Raising a lower bound with T1 and T2 operators, a few at a time: 4 electrons in 4 orbitals of fulminic acid with its C–N bond stretched to 2.65 Å

Fulminic acid (CHNO, SMILES C#[N+][O-]), with its C–N bond stretched from 1.15 to 2.65 Å. It lies along z. Bond lengths in Å: N–O 1.18. We keep 4 electrons in 4 localized RHF/cc-pVDZ orbitals, and freeze the other 18. Filled in the mean field: 1 = πx(C–N), 2 = πy(C–N). Empty: 3 = πy*(C–N–O), 4 = πx*(C–N–O).

Let a_p and b_p remove an up and a down electron from orbital p, and E_pq = a_p†a_q + b_p†b_q. Then H = Σ h_pq E_pq + ½ Σ (pq|rs) (E_pq E_rs − δ_qr E_ps) is defined by these rounded integrals, with h_pq = h_qp and (pq|rs) = (qp|rs) = (rs|pq). Any others are set to zero. That can drop small repulsion integrals. With that and the rounding, this H is only a model of the active space. Energies are in millihartree.
h11 = −1407, h22 = −1407, h33 = −1060, h44 = −1060, h14 = −206, h23 = −206
(11|11) = 412, (11|22) = 377, (11|33) = 284, (11|44) = 301, (22|22) = 412, (22|33) = 301, (22|44) = 284, (33|33) = 491, (33|44) = 454, (44|44) = 491
(12|12) = 17, (13|13) = 8, (14|14) = 120, (23|23) = 120, (24|24) = 8, (34|34) = 18
(11|14) = 79, (11|23) = 67, (22|14) = 67, (22|23) = 79, (33|14) = −94, (33|23) = −105, (44|14) = −105, (44|23) = −94
(12|13) = 6, (12|24) = 6, (12|34) = 8, (13|24) = 8, (13|34) = −6, (14|23) = 104, (24|34) = −6

E₀ is the lowest energy of this finite-basis H for N↑ = 2 up and N↓ = 2 down electrons. Write u_p = a_p†a_p and d_p = b_p†b_p for the occupations. ⟨H⟩ is linear in the moments, the expectation values of normal-ordered products, which make up the reduced density matrices (RDMs). As H is real, we can take the state to be real, so that a product and its adjoint have the same moment. We also average every state over exchanging up and down, so that ⟨d1⟩ = ⟨u1⟩ and so on. Minimizing ⟨H⟩ over all values of the moments that meet a chosen set of necessary conditions is a semidefinite program, and gives a lower bound (the variational 2-RDM method, or bootstrap).

The N-representability conditions that we impose are:
- Sum rules: ⟨(N↑ − 2)X⟩ = ⟨(N↓ − 2)X⟩ = 0, where X is 1, a_p†a_q or b_p†b_q.
- The square O†O has ⟨O†O⟩ ≥ 0 for every real combination O of the operators in a chosen basis, so that their moment matrix ⟨A†B⟩ is positive semidefinite. It has a block for each way of changing N↑ and N↓, up to exchanging them: a†a (with b†b and 1), a†b, aa, ba, a†a†, a†b†, a and a†. Complete blocks give the P (pair), Q (hole pair) and G (particle–hole) conditions.

For a cubic operator O, the three-body terms cancel in the anticommutator {O†, O} = O†O + OO†, which we take as its square. So ⟨{O†, O}⟩ ≥ 0 is one more condition on the same moments (Erdahl). Cubic operators in the basis get blocks of their own, with entries ⟨{A†, B}⟩. The blocks are a†aa (with b†ba) and b†aa, which if complete give the T2 condition, and aaa and baa, which give T1.

This H is small enough to diagonalize, so we do that first. To make a trial state, we take the main kets of the exact lowest state, and optimize and round their amplitudes. This trial state, which we don't normalize, gives an upper bound. In its kets, pq creates the singlet pair a_p†b_q† + a_q†b_p†, and pp creates a_p†b_p†.
ψ = 200|11 22⟩ − 57|11 33⟩ − 57|22 44⟩ − 47|14 23⟩ − 34|14 33⟩ − 34|23 44⟩ − 27|11 23⟩ − 27|14 22⟩ − 17|33 44⟩ + 4|12 34⟩
Its energy is U ≈ −3498.017, and its correlation energy, counted from its first ket, is 168. The orbitals hold 1.61, 1.61, 0.39 and 0.39 electrons. By the gap we mean U minus the lower bound, and by a gain or loss a rise or fall of the lower bound. We also use E₀ to judge our progress and decide when to stop.

We start with every linear and quadratic operator in the basis. The bound is then −3502.81.

At each step we look for single operators or small groups that would rule out the current minimizer, and shortlist them, mainly by cheap estimates that use ψ. We try each candidate by solving again, and keep the one that raises the bound most per operator. Those that we show or work through are picked afterwards: the winner, and a sample that favours large gains and violations. Choices are made before rounding, and ties or very near ties are broken arbitrarily. Gains, losses and computed bounds follow from the rounded gaps, so a very small gain or loss shows as zero. Moments, matrix entries, weights and other diagnostics are each rounded from unrounded values, so they can disagree in the last digits, or show as zero when small. Numbers are computed in floating point unless they are called proved. Proved bounds are rounded outwards, and the windows between them come from the printed numbers, as do percentages. By the minimizer we mean the optimal moments, taken near their analytic centre if they aren't unique.

The dual solution is a certificate: it writes ⟨H⟩ as the bound plus nonnegative terms, such as weighted squares. A term's slack is its value in ψ, so the slacks add up to the gap and show where the bound, or ψ, falls short. In a tight certificate, an operator's square can therefore have a large weight only if the operator nearly annihilates ψ. A certificate's split into squares isn't unique, so squares that we quote in different places can come from different splits.

Step 1. The gap is 4.79. We try 24 candidates, and show 7.
Slack in each block or other part of the certificate, leaving out any that rounds to zero: a†a 3.25, a†b 0.47, aa 0.25, ba 0.29, a†a† 0.25, a†b† 0.28.
Terms with most slack, taking at most one from each block: the square of u3 + u4 + d3 + d4 + … with weight 108 has 3.1.
Gains from some candidates: b1†a2a1, b3†a3a2, b4†a2a1, b4†a3a1 and b4†a4a3 → 0.02; b1†a4a1 and b1†a3a2 → 0.01; b2†a2a1, b3†a2a1, b3†a4a2, b3†a4a3 and b4†a4a1 → 0.02; b2†a2a1, b3†a2a1, b3†a4a2 and b4†a4a1 → 0.02; b3†a4a1 and b3†a3a2 → 0.01; b3a2a1, b3a3a1, b4a3a2, b2a4a3 and b3a4a3 → 0.02; b1a4a1 and b1a3a2 → 0.01.
A larger group can help where its members can't. So when progress is slow, we may also add many of a block's operators at once, and repeatedly drop those that the certificate needs least. Of the groups along the way that are small enough for one step (never over 14) and keep over 15% of the gain that the pruning starts with, we take the one that gains most per operator. Blocks that are hardly violated or lack fewer than four operators are left out. A dash means that the operators added gain too little to be worth pruning, or that pruning left no such group. In block a†aa the pruning starts from only 64 of the missing operators.
block | lowest eigenvalue if complete | missing operators | gain from all | group left by pruning | its gain | per operator
a†aa | −0.020 | 88 | 3.04 | u2a4, a2†a4a3, a3†a2a1, u3a1, a3†a4a2, u3a4, u4a1, b1†b4a4, d2a1, b2†b3a4, b3†b2a4, d3a4, b4†b1a4, d4a4 | 0.65 | 0.046
b†aa | −0.0029 | 24 | 0.04 | – | – | –
baa | −0.0029 | 24 | 0.04 | – | – | –
We keep u2a4, a2†a4a3, a3†a2a1, u3a1, a3†a4a2, u3a4, u4a1, b1†b4a4, d2a1, b2†b3a4, b3†b2a4, d3a4, b4†b1a4 and d4a4.

Step 2. The gap is 4.14. We try 37 candidates, and show 7.
Gains from some candidates: u1a4 → 0.07; b1†b4a1 → 0.15; b1†b4a1, b2†b4a2 and b3†b1a2 → 0.47; b1†b4a1, b3†b2a1 and d4a1 → 0.54; b1†b4a1 and d4a1 → 0.27; b2†b1a2 → 0.06; b4†a3a2 → 0.00.
We again add many operators at once and prune them. In block a†aa the pruning starts from only 64 of the missing operators.
block | lowest eigenvalue if complete | missing operators | gain from all | group left by pruning | its gain | per operator
a†aa | −0.014 | 74 | 2.39 | d1a1, b1†b4a1, b3†b2a1 | 0.51 | 0.17
b†aa | −0.0044 | 24 | 0.05 | – | – | –
baa | −0.0044 | 24 | 0.05 | – | – | –
We keep b1†b4a1, b3†b2a1 and d4a1.

If a square averages to −v at the minimizer, forcing it up to zero should raise the bound by about kv²/2, where k is its stiffness. A new operator often gains more than that, since it allows other squares too. One extra solve gives the stiffness of every square: 1/k = gᵀ(∇²Φ)⁻¹g, where g is the gradient of that average with respect to the independent moments, and Φ = −μ Σ log det is the interior-point solver's barrier, summed over the blocks and scalar inequalities, at the central path's point with μ = gap/200.

Step 3. The gap is 3.60. We try 29 candidates, and show 8.
add | lowest eigenvector of the enlarged matrix | eigenvalue −v | eigenvector's square in ψ | k | kv²/2 | gain
d1a1 | 0.5 u4a1 + 0.4 d4a4 + 0.4 d3a4 − 0.1 d1a1 + … | −0.00090 | 0.0039 | 49000 | 0.02 | 0.08
d1a1, b2†b4a2, b3†b1a2 | 0.5 u4a1 + 0.4 d4a4 + 0.4 d3a4 + 0.3 u3a1 + … | −0.0050 | 0.0060 | 12000 | 0.15 | 0.37
b2†b3a1, b2†b4a2, b3†b1a2 | 0.5 u4a1 + 0.4 d4a4 + 0.3 d3a4 + 0.2 u3a1 + … | −0.0049 | 0.0061 | 12000 | 0.14 | 0.32
b2†b1a2 | 0.4 d4a4 + 0.4 d3a4 + 0.4 u4a1 + 0.1 b2†b1a2 + … | −0.0017 | 0.0048 | 13000 | 0.02 | 0.12
b2†b4a2 | 0.5 u4a1 + 0.4 d4a4 + 0.4 d3a4 − 0.1 b2†b4a2 + … | −0.0012 | 0.0044 | 74000 | 0.05 | 0.09
b2†b4a2, b3†b1a2 | 0.5 u4a1 + 0.4 d4a4 + 0.4 d3a4 − 0.2 b3†b2a4 + … | −0.0040 | 0.0056 | 17000 | 0.14 | 0.26
b3†b1a3 | 0.4 d4a4 + 0.4 u4a1 + 0.4 d3a4 − 0.1 b3†b1a3 + … | −0.0016 | 0.0048 | 27000 | 0.03 | 0.14
b4†b1a1 | 0.5 d4a4 + 0.5 u4a1 + 0.4 d3a4 + 0.024 b4†b1a1 + … | −0.00019 | 0.0039 | 67000 | <0.01 | 0.02
We keep b3†b1a3, which takes two electrons from πx(C–N) and πy*(C–N–O) and puts one into πy*(C–N–O).

Step 4. The gap is 3.46. We try 27 candidates, and show 8.
Slack by part: a†a 2.00, a†b 0.03, aa 0.01, ba 0.36, a†b† 0.46, a†aa 0.60.
Terms with most slack: the square of u4 + d4 + 0.92 u3 + 0.92 d3 + … with weight 99 has 1.9; the square of u4a1 + 0.91 d4a4 + 0.79 d3a4 − 0.49 b3†b2a4 + … with weight 38 has 0.6.
add | eigenvector | −v | in ψ | k | kv²/2 | gain
d1a1, b2†b4a2, b3†b1a2 | 0.5 u4a1 + 0.4 d4a4 + 0.4 d3a4 + 0.2 u3a1 + … | −0.0049 | 0.0063 | 8400 | 0.10 | 0.30
d1a1, b2†b1a3, b3†b1a2 | 0.5 u4a1 + 0.4 d4a4 + 0.4 d3a4 + 0.2 u3a1 + … | −0.0044 | 0.0056 | 11000 | 0.11 | 0.29
d1a1, b3†b1a2 | 0.5 u4a1 + 0.4 d4a4 + 0.4 d3a4 + 0.2 u3a1 + … | −0.0024 | 0.0051 | 24000 | 0.07 | 0.18
b2†b4a2, b3†b1a2 | 0.5 u4a1 + 0.4 d4a4 + 0.4 d3a4 − 0.2 b3†b2a4 + … | −0.0035 | 0.0057 | 13000 | 0.08 | 0.20
b2†b1a3 | 0.5 u4a1 + 0.4 d4a4 + 0.4 d3a4 − 0.04 b2†b1a3 + … | −0.00034 | 0.0036 | 180000 | 0.01 | 0.04
b3†b1a2 | 0.5 u4a1 + 0.4 d4a4 + 0.4 d3a4 + 0.05 b3†b1a2 + … | −0.0014 | 0.0047 | 38000 | 0.04 | 0.11
b2†b1a3, b3†b1a2 | 0.5 u4a1 + 0.4 d4a4 + 0.4 d3a4 − 0.2 b3†b2a4 + … | −0.0033 | 0.0052 | 14000 | 0.08 | 0.22
b4†b1a1 | 0.5 d4a4 + 0.5 u4a1 + 0.4 d3a4 + 0.021 b4†b1a1 + … | −0.00017 | 0.0040 | 100000 | <0.01 | 0.01
We keep b3†b1a2, which takes two electrons from πx(C–N) and πy(C–N) and puts one into πy*(C–N–O).

Step 5. The gap is 3.35. We try 27 candidates, and show 7.
The minimizer has ⟨u2d4⟩ = 0.146 (0.115 in ψ) and ⟨d3a1†a4⟩ = 0.072 (0.086 in ψ; coefficient −376 in ⟨H⟩, counting every term with this moment). For A = b1†a3a2 and B = b4†a3a2,
⟨{A†, A}⟩ = ⟨u1⟩ − ⟨u1d2⟩ − ⟨u1d3⟩ + ⟨u2u3⟩ = 0.0049
⟨{A†, B}⟩ = ⟨a1†a4⟩ − ⟨d2a1†a4⟩ − ⟨d3a1†a4⟩ = 0.0067, ⟨{B†, B}⟩ = ⟨u4⟩ + ⟨u2u3⟩ − ⟨u2d4⟩ − ⟨u3d4⟩ = 0.0055
So O = A − B has ⟨{O†, O}⟩ = −0.0030, against 0 in ψ.
Adding b1†a3a2 and b4†a3a2 would give the enlarged matrix the lowest eigenvalue −0.0015, whose eigenvector's square has stiffness 1100, which suggests a gain of less than 0.01. They gain 0.00.
Other candidates:
add | eigenvector | −v | in ψ | k | kv²/2 | gain
d1a1, b2†b4a2 | 0.5 u4a1 + 0.4 d4a4 + 0.4 d3a4 + 0.3 u3a1 + … | −0.0025 | 0.0051 | 23000 | 0.07 | 0.19
b2†b3a1, b2†b4a2 | 0.5 u4a1 + 0.4 d4a4 + 0.3 d3a4 + 0.2 u3a1 + … | −0.0027 | 0.0053 | 20000 | 0.07 | 0.14
b2†b1a2 | 0.5 u4a1 + 0.4 d4a4 + 0.4 d3a4 + 0.09 b2†b1a2 + … | −0.00012 | 0.0042 | 97000 | <0.01 | 0.00
b2†b4a2 | 0.5 u4a1 + 0.4 d4a4 + 0.4 d3a4 − 0.1 b2†b4a2 + … | −0.0015 | 0.0048 | 41000 | 0.05 | 0.09
b2†b1a3 | 0.5 u4a1 + 0.4 d4a4 + 0.4 d3a4 − 0.09 b2†b1a3 + … | −0.0011 | 0.0044 | 70000 | 0.04 | 0.11
b3†b4a3 | 0.5 u4a1 + 0.4 d4a4 + 0.4 d3a4 + 0.1 b3†b4a3 + … | −0.0010 | 0.0045 | 85000 | 0.04 | 0.11
We keep b2†b1a3, which takes two electrons from πx(C–N) and πy*(C–N–O) and puts one into πy(C–N).

Step 6. The gap is 3.24. We try 29 candidates, and show 9.
The minimizer has ⟨u2d4⟩ = 0.146 (0.115 in ψ) and ⟨d3a1†a4⟩ = 0.069 (0.086 in ψ; coefficient −376 in ⟨H⟩). For A = b4†a3a2 and B = b1†a3a2,
⟨{A†, A}⟩ = ⟨u4⟩ + ⟨u2u3⟩ − ⟨u2d4⟩ − ⟨u3d4⟩ = 0.0045
⟨{A†, B}⟩ = ⟨a1†a4⟩ − ⟨d2a1†a4⟩ − ⟨d3a1†a4⟩ = 0.0069, ⟨{B†, B}⟩ = ⟨u1⟩ − ⟨u1d2⟩ − ⟨u1d3⟩ + ⟨u2u3⟩ = 0.0062
So O = A − 0.9B has ⟨{O†, O}⟩ = −0.0029, against 0 in ψ.
Adding b1†a3a2 and b4†a3a2 would give eigenvalue −0.0016 and stiffness 1200, so we expect less than 0.01. They gain 0.00.
Other candidates:
add | eigenvector | −v | in ψ | k | kv²/2 | gain
a2†a3a1, d1a1, b2†b3a1 | 0.5 u4a1 + 0.4 d4a4 + 0.3 u3a1 + 0.3 d3a4 + … | −0.0028 | 0.0051 | 33000 | 0.13 | 0.30
a4†a3a2 | 0.5 u4a1 + 0.4 d4a4 + 0.4 d3a4 + 0.1 a4†a3a2 + … | −0.00016 | 0.0041 | 110000 | <0.01 | 0.01
d1a1 | 0.5 u4a1 + 0.4 d4a4 + 0.4 d3a4 − 0.1 d1a1 + … | −0.00088 | 0.0042 | 77000 | 0.03 | 0.07
d1a1, b2†b3a1 | 0.5 u4a1 + 0.4 d4a4 + 0.3 u3a1 + 0.3 d3a4 + … | −0.0024 | 0.0047 | 38000 | 0.11 | 0.26
b2†b3a1 | 0.5 u4a1 + 0.4 d4a4 + 0.3 d3a4 − 0.1 b2†b3a1 + … | −0.0015 | 0.0045 | 39000 | 0.04 | 0.10
d3a1 | 0.5 u4a1 + 0.4 d4a4 + 0.4 d3a4 − 0.05 d3a1 + … | −0.00015 | 0.0040 | 210000 | <0.01 | 0.01
b4†b1a1 | 0.5 u4a1 + 0.5 d4a4 + 0.4 d3a4 + 0.016 b4†b1a1 + … | −0.00011 | 0.0043 | 180000 | <0.01 | 0.01
b4†b2a2 | 0.5 u4a1 + 0.4 d4a4 + 0.4 d3a4 + 0.018 b4†b2a2 + … | −0.00019 | 0.0042 | 210000 | <0.01 | 0.01
We keep d1a1 and b2†b3a1.

Step 7. The gap is 2.978. We try 27 candidates, and show 6.
add | eigenvector | −v | in ψ | k | kv²/2 | gain
u2a1 | 0.5 u4a1 + 0.4 u3a1 + 0.4 d4a4 + 0.2 u2a1 + … | −0.0016 | 0.0029 | 90000 | 0.12 | 0.119
a2†a3a1 | 0.5 u4a1 + 0.4 d4a4 + 0.3 d3a4 − 0.1 a2†a3a1 + … | −0.00076 | 0.0043 | 65000 | 0.019 | 0.038
d1a4 | 0.5 u4a1 + 0.5 d4a4 + 0.3 d3a4 + 0.08 d1a4 + … | −0.00014 | 0.0038 | 430000 | 0.004 | 0.018
b2†b4a2 | 0.5 u4a1 + 0.4 d4a4 + 0.3 d3a4 − 0.2 b2†b4a2 + … | −0.0010 | 0.0047 | 28000 | 0.014 | 0.019
b2†b4a2, b2†b4a3, d2a4 | 0.4 u4a1 + 0.4 u3a4 − 0.4 b2†b4a2 + 0.3 d4a4 + … | −0.0047 | 0.0078 | 540 | 0.006 | 0.069
b4†b2a2 | 0.5 u4a1 + 0.4 d4a4 + 0.3 d3a4 + 0.019 b4†b2a2 + … | −0.00022 | 0.0042 | 280000 | 0.007 | 0.021
We keep u2a1, which takes two electrons from πx(C–N) and πy(C–N) and puts one into πy(C–N).

Step 8. The gap is 2.859. We try 31 candidates, and show 11.
The minimizer has ⟨u2d2⟩ = 0.691 (0.699 in ψ) and ⟨u2d3⟩ = 0.097 (0.105 in ψ). For A = b2a3a2,
⟨{A†, A}⟩ = 1 − 2⟨u2⟩ − ⟨u3⟩ + ⟨u2u3⟩ + ⟨u2d2⟩ + ⟨u2d3⟩ = −0.0018
So O = A has ⟨{O†, O}⟩ = −0.0018, against 0 in ψ.
Adding b2a3a2 would give eigenvalue −0.0018 and stiffness 1100, so we expect 0.002. It gains 0.004.
Other candidates:
add | eigenvector | −v | in ψ | k | kv²/2 | gain
a2†a3a1 | 0.6 u4a1 + 0.4 d4a4 + 0.4 d3a4 − 0.1 a2†a3a1 + … | −0.0015 | 0.0044 | 21000 | 0.024 | 0.060
a2†a3a1, b2†b4a2, b4†b1a1 | 0.6 u4a1 + 0.3 d4a4 + 0.3 d3a4 + 0.3 u3a1 + … | −0.0034 | 0.0035 | 15000 | 0.087 | 0.293
a2†a3a1, b4†b1a1 | 0.6 u4a1 + 0.3 d3a4 + 0.3 d4a4 + 0.3 u3a1 + … | −0.0028 | 0.0030 | 17000 | 0.067 | 0.270
a4†a3a2 | 0.5 d4a1 − 0.4 u2a1 + 0.4 d1a1 + 0.3 a4†a3a2 + … | −0.00039 | 0.0017 | 1600 | <0.001 | 0.008
b1†b3a3 | 0.5 d4a1 − 0.5 u2a1 + 0.5 d1a1 + 0.017 b1†b3a3 + … | −0.00017 | 0.00049 | 2200 | <0.001 | 0.001
b2†b4a2 | 0.5 u4a1 + 0.4 d4a4 + 0.3 d3a4 − 0.1 b2†b4a2 + … | −0.00059 | 0.0043 | 44000 | 0.008 | 0.043
b4†b2a3 | 0.5 d4a1 − 0.5 u2a1 + 0.5 d1a1 + 0.09 b4†b2a3 + … | −0.00064 | 0.00081 | 2400 | <0.001 | 0.009
b2†a4a1 | b2†a4a1 | −0.0018 | 0 | 1100 | 0.002 | 0.004
b4†a3a2 | b4†a3a2 | −0.0030 | 0 | 1500 | 0.007 | 0.014
b4a4a1 | b4a4a1 | −0.0030 | 0 | 1500 | 0.007 | 0.014
We keep a2†a3a1 and b4†b1a1.

At step 3 we also tried adding many operators at once and pruning them, but got no better small group. With 25 operators added, the bound is −3500.606 and the gap is 2.589. We stop here, after trying two more steps and undoing them, because they gain little per operator. The first one's best candidate, b2†b4a2, would gain only 0.023. Adding many operators at once and pruning them gives no better small group.

To judge what completing one block would gain, we can add up kv²/2 over the negative eigenvectors that it would have at the last minimizer:
block | lowest eigenvalue | Σ kv²/2 | gain
a†aa | −0.0089 | 0.29 | 0.838
b†aa | −0.0037 | 0.019 | 0.026
aaa | 0 | 0 | 0.000
baa | −0.0037 | 0.019 | 0.026
Completing every cubic block would leave a gap of 1.751.

To see which of the first 7 choices still matter, we take each out of the final basis in turn:
operators | gain when added | loss if removed now
u2a4, a2†a4a3, a3†a2a1, u3a1, a3†a4a2, u3a4, u4a1, b1†b4a4, d2a1, b2†b3a4, b3†b2a4, d3a4, b4†b1a4, d4a4 | 0.65 | 2.20
b1†b4a1, b3†b2a1, d4a1 | 0.54 | 1.25
b3†b1a3 | 0.14 | 0.045
b3†b1a2 | 0.11 | 0.345
b2†b1a3 | 0.11 | 0.291
d1a1, b2†b3a1 | 0.26 | 0.62
u2a1 | 0.119 | 0.245

The sum-of-squares certificate for the conditions that we chose, rounded to rational numbers and verified in exact arithmetic, proves E₀ ≥ −3500.606. These are some of its main squares:
weight | operator | slack
83 | u4 + d4 + 0.94 u3 + 0.94 d3 + … | 1.53
62 | b4a4 − 0.4 b4a1 − 0.4 b1a4 + 0.27 b3a3 + … | 0.06
57 | a1†b1† + 0.4 a1†b4† + 0.4 a4†b1† + 0.28 a2†b2† + … | 0.08
42 | b3a3 − 0.4 b3a2 − 0.4 b2a3 + 0.23 b2a2 + … | 0.10
40 | a2†b2† + 0.4 a2†b3† + 0.4 a3†b2† + 0.23 a3†b3† + … | 0.11
100 | u4a1 + 0.73 u3a1 + 0.6 d4a4 + 0.56 d3a4 + … | 0.64

With the trial state, we have proved −3500.606 ≤ E₀ ≤ −3498.016, a window of 2.590, or 1.5% of ψ's correlation energy. Our earlier diagonalization gave E₀ ≈ −3498.083, so the lower bound is off by 2.523 and the upper by 0.067.